Beyond T2 with three-electron density matrices: diboron dioxide (OBBO), (8e, 8o)

The model geometry is linear, with these bond lengths in Å: B1–O1, B2–O2 1.20; B1–B2 1.65. H is the Coulomb Hamiltonian of 8 electrons in the 8 natural orbitals of a ¹Ag CASSCF/def2-SVP solution, with 9 inner orbitals (5 ag, 4 b₁u) kept full. This finite model is defined by its integrals in double precision, and its lower bounds say nothing about the continuum.

Orbitals (D2h labels; main atomic weights):
1 (b₂u), 2 (b₃u): π(B–O, B–B); O 2p 69%, B 2p 30%
3 (b₂g), 4 (b₃g): π(B–O); O 2p 79%, B 2p 21%
5 (b₂u), 6 (b₃u): mixed π; B 2p 64%, O 2p 28%
7 (b₂g), 8 (b₃g): π*(B–O, B–B); B 2p 69%, O 2p 18%, non-valence 13%

The determinant Φ with occupations |22220000⟩ lies at −199.0229 hartree. E is H's lowest singlet eigenvalue, in millihartree (mEh) from there, and −E will be called the correlation energy. How much of the gap that the two-electron conditions leave do the four three-electron conditions close, and which of them matter?

Energy bounds are rounded outwards (lower ones down, upper ones up). The gaps and percentages that follow come from the printed numbers, except the last sentence's shares, which are rounded to add up to 100%.

⟨H⟩ is linear in the one- and two-electron density matrices (the moments), so its minimum under conditions that every state obeys is a lower bound, here certified in interval arithmetic. The minimizing moments are called the optimum. With annihilators a, occupations n = a†a and their total N, ⟨B†B⟩ ≥ 0 for any linear combination B of monomials aa (D), a†a† (Q) or a†a (G). For aaa (T1) or a†aa (T2), the three-electron terms cancel in ⟨B†B + BB†⟩ ≥ 0. The moments are spin-invariant, and obey the sum rules ⟨X(N − 8)⟩ = ⟨XS_z⟩ = 0 for X = 1 or a†a.

Full CI (468 ¹Ag functions) gives a state Ψ with the leading weights |22220000⟩ 0.911, |21120110⟩ 0.011, |12211001⟩ 0.011, |22111100⟩ 0.0077, |11221100⟩ 0.0063, |22202000⟩ 0.0047. Ψ proves E ≤ −149.0396 and is numerically exact, so a lower bound's gap to that is its own slack. With two-electron moments alone:
conditions | E ≥ | gap | gap over −E | seconds
DQG | −154.32 | 5.2804 | 3.5% | 0.2
DQG+T1 | −152.62 | 3.5804 | 2.4% | 0.4
DQG+T1+T2 | −150.177 | 1.1374 | 0.76% | 2.1

T1 and T2 each ask only that a sum of two squares be positive. With three-electron moments as further unknowns, each square can be held positive alone: ⟨B†B⟩ ≥ 0 for B of type aaa (D3) and a†a†a† (Q3), which add up to T1, and a†aa (E3) and a†a†a (F3), which add up to T2. The sum rules, now also with X = a†a†aa, tie the 56 electron triples to the 28 pairs. The unknowns grow from 316 to 4,348, and the new conditions are matrices of these sizes, by spatial symmetry.
operators | b₂g | b₃g | b₂u | b₃u
D3, Q3, spin 1/2 | 42 | 42 | 42 | 42
D3, Q3, spin 3/2 | 14 | 14 | 14 | 14
E3, F3, spin 1/2 | 128 | 128 | 128 | 128
E3, F3, spin 3/2 | 56 | 56 | 56 | 56

Each line below adds some of them to DQG+T1+T2. An eigenvalue is the least value of a condition's mean square over B with coefficients of norm 1, and the last column has those below −10⁻⁵ of the conditions left out, at the optimum found. That optimum is uncertified. Its three-electron moments do not enter ⟨H⟩ and need not be unique, so one violated inequality can sometimes be mended at no cost, even where the whole condition cannot.
added | E ≥ | gap over −E | share of the DQG+T1+T2 gap closed | seconds | eigenvalues
D3 and Q3 | −150.177 | 0.76% | 0% | 53 | E3 −0.0072, F3 −0.0067
E3 | −149.0709 | 0.021% | 97% | 60 | D3 −0.00006, Q3 −0.00054, F3 −0.00057
F3 | −149.0800 | 0.027% | 96% | 57 | D3 −0.0011, Q3 −0.00007, E3 −0.0013
E3 and F3 | −149.0475 | 0.0053% | 99.3% | 67 | D3 −0.00008, Q3 −0.00003
all four | −149.0469 | 0.0049% | 99.4% | 68 | –

With D3 and Q3, the optimum violates E3, for example on orbitals 1 [π(B–O, B–B)], 4 [π(B–O)], 5, 6 [mixed π] and 8 [π*(B–O, B–B)]. Take B₁ = a†₄↓a₆↑a₅↑ and B₂ = a†₁↓a₈↑a₆↑.
rounded mean of | Ψ | optimum
B₁†B₁ = (1−n₄↓)n₅↑n₆↑ = n₅↑n₆↑ − n₄↓n₅↑n₆↑ | 0.00051 | 0.00033
B₂†B₂ = (1−n₁↓)n₆↑n₈↑ | 0.00033 | 0.00020
B₁†B₂ = n₆↑a†₁↓a†₅↑a₈↑a₄↓ | 0.00026 | 0.00032
In the last column the cross term's size exceeds the Cauchy–Schwarz limit √(0.00033×0.00020) = 0.00026. For B = B₁ − B₂, ⟨B†B⟩ = 0.00033 + 0.00020 − 2×0.00032 = −0.00011, against 0.00032 in Ψ. T2 lets this pass, because the optimum's ⟨BB†⟩ is about 1.9, which makes up for it. Imposing this 2×2 block alone gains next to nothing.

With F3, the optimum violates E3, for example on orbitals 1, 2 [π(B–O, B–B)], 3, 4 [π(B–O)], 5, 6 [mixed π] and 7, 8 [π*(B–O, B–B)]. Take B₁ = a†₈↓a₂↑a₁↑, B₂ = a†₈↓a₄↑a₃↑, B₃ = a†₈↓a₆↑a₅↑ and B₄ = a†₈↓a₈↑a₇↑.
rounded mean of | Ψ | optimum
B₁†B₁ = n₁↑n₂↑(1−n₈↓) = n₁↑n₂↑ − n₁↑n₂↑n₈↓ | 0.948026 | 0.947999
B₂†B₂ = n₃↑n₄↑(1−n₈↓) | 0.944617 | 0.944594
B₃†B₃ = n₅↑n₆↑(1−n₈↓) | 0.003137 | 0.003006
B₄†B₄ = n₇↑n₈↑(1−n₈↓) | 0.001262 | 0.001088
B₁†B₂ = (1−n₈↓)a†₁↑a†₂↑a₄↑a₃↑ | 0.001816 | 0.001858
B₁†B₃ = (1−n₈↓)a†₁↑a†₂↑a₆↑a₅↑ | −0.032589 | −0.032762
B₁†B₄ = (1−n₈↓)a†₁↑a†₂↑a₈↑a₇↑ | 0.020821 | 0.020931
B₂†B₃ = (1−n₈↓)a†₃↑a†₄↑a₆↑a₅↑ | −0.036355 | −0.036711
B₂†B₄ = (1−n₈↓)a†₃↑a†₄↑a₈↑a₇↑ | 0.023329 | 0.023547
B₃†B₄ = (1−n₈↓)a†₅↑a†₆↑a₈↑a₇↑ | −0.001658 | −0.001480
For B = 5B₁ + 6B₂ + 50B₃ − 150B₄, the last column gives ⟨B†B⟩ = 25×0.947999 + 36×0.944594 + 2500×0.003006 + 22500×0.001088 + 60×0.001858 − 500×0.032762 − 1500×0.020931 − 600×0.036711 − 1800×0.023547 + 15000×0.001480 = −0.176861, against 7.592122 in Ψ. T2 lets this pass, because the optimum's ⟨BB†⟩ is about 282, which makes up for it. Imposing this 4×4 block alone gains next to nothing.

The optima can be compared with Ψ. In this selection, n with no arrow counts both spins, and S is an orbital's spin.
rounded mean of | Ψ | all four | DQG+T1+T2 | DQG
n₁, n₂ | 1.956 | 1.956 | 1.955 | 1.951
n₃, n₄ | 1.952 | 1.952 | 1.950 | 1.947
n₅, n₆ | 0.056 | 0.056 | 0.058 | 0.063
n₇, n₈ | 0.036 | 0.036 | 0.037 | 0.038
a†₆↑a†₆↓a₃↓a₃↑ | −0.069 | −0.069 | −0.070 | −0.079
a†₅↑a†₅↓a₁↓a₁↑ | −0.065 | −0.065 | −0.066 | −0.071
a†₇↑a†₇↓a₃↓a₃↑ | −0.047 | −0.047 | −0.047 | −0.054
S₁·S₄ | −0.009 | −0.009 | −0.010 | −0.006
S₅·S₈ | −0.009 | −0.009 | −0.009 | −0.008

So −149.0469 ≤ E ≤ −149.0396. The three-electron conditions divide the gap by about 1.1374/0.0073 = 156, for 32 times the run time. What is left is the sum of the certificate's squares in Ψ. In the one found, before rounding, E3 holds 52%, F3 holds 44% and Q3 holds 4%.